Casimir bounds for spins 1 on a decagonal bipyramid

All 12 sites have spin s = 1. H = Σ J Sᵢ·Sⱼ over 30 bonds:
J = 4 on 1–11, 1–12, 2–11, 2–12, 3–11, 3–12, 4–11, 4–12, 5–11, 5–12, 6–11, 6–12, 7–11, 7–12, 8–11, 8–12, 9–11, 9–12, 10–11, 10–12
J = 3 on 1–2, 1–10, 2–3, 3–4, 4–5, 5–6, 6–7, 7–8, 8–9, 9–10
Bound E₀, the lowest of its 531,441 energies, by splitting H into solvable pieces.

Bounds are rounded outwards (lower ones down, upper ones up). Gaps, the slack and its shares come from the printed numbers.

If H is a sum of pieces, E₀ is at least the sum of their lowest eigenvalues. S(A) sums the spins on the sites A, so S(A)² = Σ s(s+1) + 2Σ Sᵢ·Sⱼ. Two such spins of sizes a and b, coupled to c (written a ⊗ b → c), have S(A)·S(B) = [c(c+1) − a(a+1) − b(b+1)]/2. Images are under the 40 symmetries generated by (2 10)(3 9)(4 8)(5 7), (11 12) and (1 2 3 4 5 6 7 8 9 10).

Minimizing each bond, E₀ ≥ −10×3×1×(1 + 1) − 20×4×1×(1 + 1) = −220. That would need S₁₁·S(1…10) = −10×2 = −20, below its minimum −11.

A star is a site with some of its neighbours. A linear program shares the couplings among stars:
  2.5 S₁₁·S(1…10) ≥ −2.5×1×(10 + 1) = −27.5; likewise S₁₂·S(1…10)
  1.5 S₁·S(2,10,11,12) ≥ −1.5×1×(4 + 1) = −7.5 [10 images]
Pairs in several pieces get their full J: 2×1.5 = 3 on 1–2; 2.5 + 1.5 = 4 on 1–11 (and pairs equivalent by symmetry). So E₀ ≥ −2×27.5 − 10×7.5 = −130. No weights do better: ⟨Sᵢ·Sⱼ⟩ = −1.4 on 1–2; −1.1 on 1–11 (and images) obeys all such inequalities at this energy. But it makes S(1,2,11)² = 6 + 2×(−1.4 − 2×1.1) = −1.2, below its minimum 0.

Adding triangles:
  S₁₁·S(1…10) ≥ −1×(10 + 1) = −11; likewise S₁₂·S(1…10)
  0.75 S(1,2,11)² ≥ 0 [20 images]
Pairs in several pieces get their full J: 2×1.5 = 3 on 1–2; 2×1.5 + 1 = 4 on 1–11 (and pairs equivalent by symmetry). Subtract the squares' s(s+1) terms, 45×2 = 90. So E₀ ≥ −2×11 − 90 = −112. Bicliques such as S(11,12)·S(1…10) gain nothing.

S(A)², S(B)² and S(A)·S(B) commute, so mixed pieces are solvable too, bonded or not:
  3.04 S(11,12)·S(1…10) − 0.65 S(11,12)² + 0.48 S(1…10)² is least at 2 ⊗ 6 → 4: 3.04×(−14) − 0.65×6 + 0.48×42 = −26.3
  −0.12 S₁·S(3,4,5,6,11) + 0.03 S(3,4,5,6,11)² is least at 1 ⊗ 2 → 3: −0.12×2 + 0.03×6 = −0.06 [40 images]
  −0.12 S₁·S(3,4,5,9,11) + 0.02 S(3,4,5,9,11)² is least at 1 ⊗ 3 → 4: −0.12×3 + 0.02×12 = −0.12 [40 images]
  −0.08 S(1,2)·S(3,4,5,6) + 0.04 S(1,2)² + 0.02 S(3,4,5,6)² is least at 2 ⊗ 4 → 6: −0.08×8 + 0.04×6 + 0.02×20 = 0 [20 images]
  0.38 S₁·S(2,10,11,12) + 0.065 S(2,10,11,12)² is least at 1 ⊗ 2 → 1: 0.38×(−3) + 0.065×6 = −0.75 [10 images]
  −0.13 S₁·S₃ ≥ −0.13×1×1 = −0.13; likewise S₁·S₉, S₂·S₄, S₂·S₁₀, S₃·S₅, S₄·S₆, S₅·S₇, S₆·S₈, S₇·S₉ and S₈·S₁₀
Pairs in several pieces get their full J: 0.96 + 2×0.38 + 2×0.08 + 12×0.06 + 14×0.04 − 2×0.08 = 3 on 1–2; 0.96 + 0.13 + 8×0.06 + 8×0.04 − 4×0.08 − 12×0.12 − 0.13 = 0 on 1–3; 0.96 + 4×0.06 + 2×0.04 − 4×0.08 − 8×0.12 = 0 on 1–4; 0.96 + 8×0.04 − 4×0.08 − 8×0.12 = 0 on 1–5, 1–6; 3.04 + 0.38 + 2×0.13 + 8×0.06 + 8×0.04 − 4×0.12 = 4 on 1–11; 10×0.13 − 1.3 = 0 on 11–12 (and pairs equivalent by symmetry). Subtract the squares' s(s+1) terms, 19.3×2 = 38.6. So E₀ ≥ −26.3 − 40×0.06 − 40×0.12 − 10×0.75 − 10×0.13 − 38.6 = −80.9.

Any state's mean energy bounds E₀ from above. A collinear state with 11, 12 down frustrates 1–2, 1–10, 2–3, 3–4, 4–5, 5–6, 6–7, 7–8, 8–9, 9–10 and gives −20×4 + 10×3 = −50. In a coupled state Sᵢ acts as gᵢS(A) (projection theorem), with g = 1 at first. Joining A to B adds the energy K times the product S(A)·S(B), where K = Σ J gᵢgⱼ over the bonds between them:
  Align S(1,3,5,7,9) to 5: g = 1/5.
  Align S(2,4,6,8,10) to 5: g = 1/5.
  Align S(11,12) to 2: g = 1/2.
  S(1,3,5,7,9) with S(2,4,6,8,10), 5 ⊗ 5 → 6: product (42 − 30 − 30)/2 = −9, K = 10×3×(1/5)×(1/5) = 1.2, energy −10.8; g scales by 1/2 and 1/2.
  S(1…10) with S(11,12), 6 ⊗ 2 → 4: product (20 − 42 − 6)/2 = −14, K = 20×4×(1/10)×(1/2) = 4, energy −56.
So E₀ ≤ −10.8 − 56 = −66.8, with S = 4.

method | certified E₀ | relative gap to −68.983
30 bonds | ≥ −220.000 | 219%
+ 2136 stars | ≥ −130.000 | 88%
+ 20 triangles | ≥ −112.000 | 62%
+ 1043 bicliques | ≥ −112.000 | 62%
121 pieces as above | ≥ −80.900 | 17%
best mixed pieces found on pairs, ≤ 6 connected sites, stars or bicliques (<0.1 s) | ≥ −80.881 | 17%
SDP, ⟨O†O⟩ ≥ 0 for O linear in the spins (7 moments, <0.1 s) | ≥ −113.334 | 64%
SDP, O quadratic (122 moments, 0.1 s) | ≥ −71.022 | 3.0%
collinear | ≤ −50.000 | 28%
coupled | ≤ −66.800 | 3.2%
matrix-product state (80 multiplets kept, S = 3, 2 s) | ≤ −68.983 | 0

Uncertified ⟨Sᵢ·Sⱼ⟩, averaged over images, in the matrix-product state (coupled state in brackets): −0.699 (−0.360) on 1–2, −0.600 (−0.700) on 1–11. The last split's slack, −68.983 + 80.9 = 11.917, divides among its pieces by how far their means in that state (from unrounded correlations) exceed their minima:
piece | mean | minimum | share with images
−0.12 S₁·S(3,4,5,6,11) + 0.03 S(3,4,5,6,11)² | 0.064 | −0.06 | 42%
−0.12 S₁·S(3,4,5,9,11) + 0.02 S(3,4,5,9,11)² | −0.062 | −0.12 | 19%
0.38 S₁·S(2,10,11,12) + 0.065 S(2,10,11,12)² | −0.533 | −0.75 | 18%
−0.08 S(1,2)·S(3,4,5,6) + 0.04 S(1,2)² + 0.02 S(3,4,5,6)² | 0.102 | 0 | 17%
3.04 S(11,12)·S(1…10) − 0.65 S(11,12)² + 0.48 S(1…10)² | −25.98 | −26.3 | 3%
−0.13 S₁·S₃ | −0.117 | −0.13 | 1%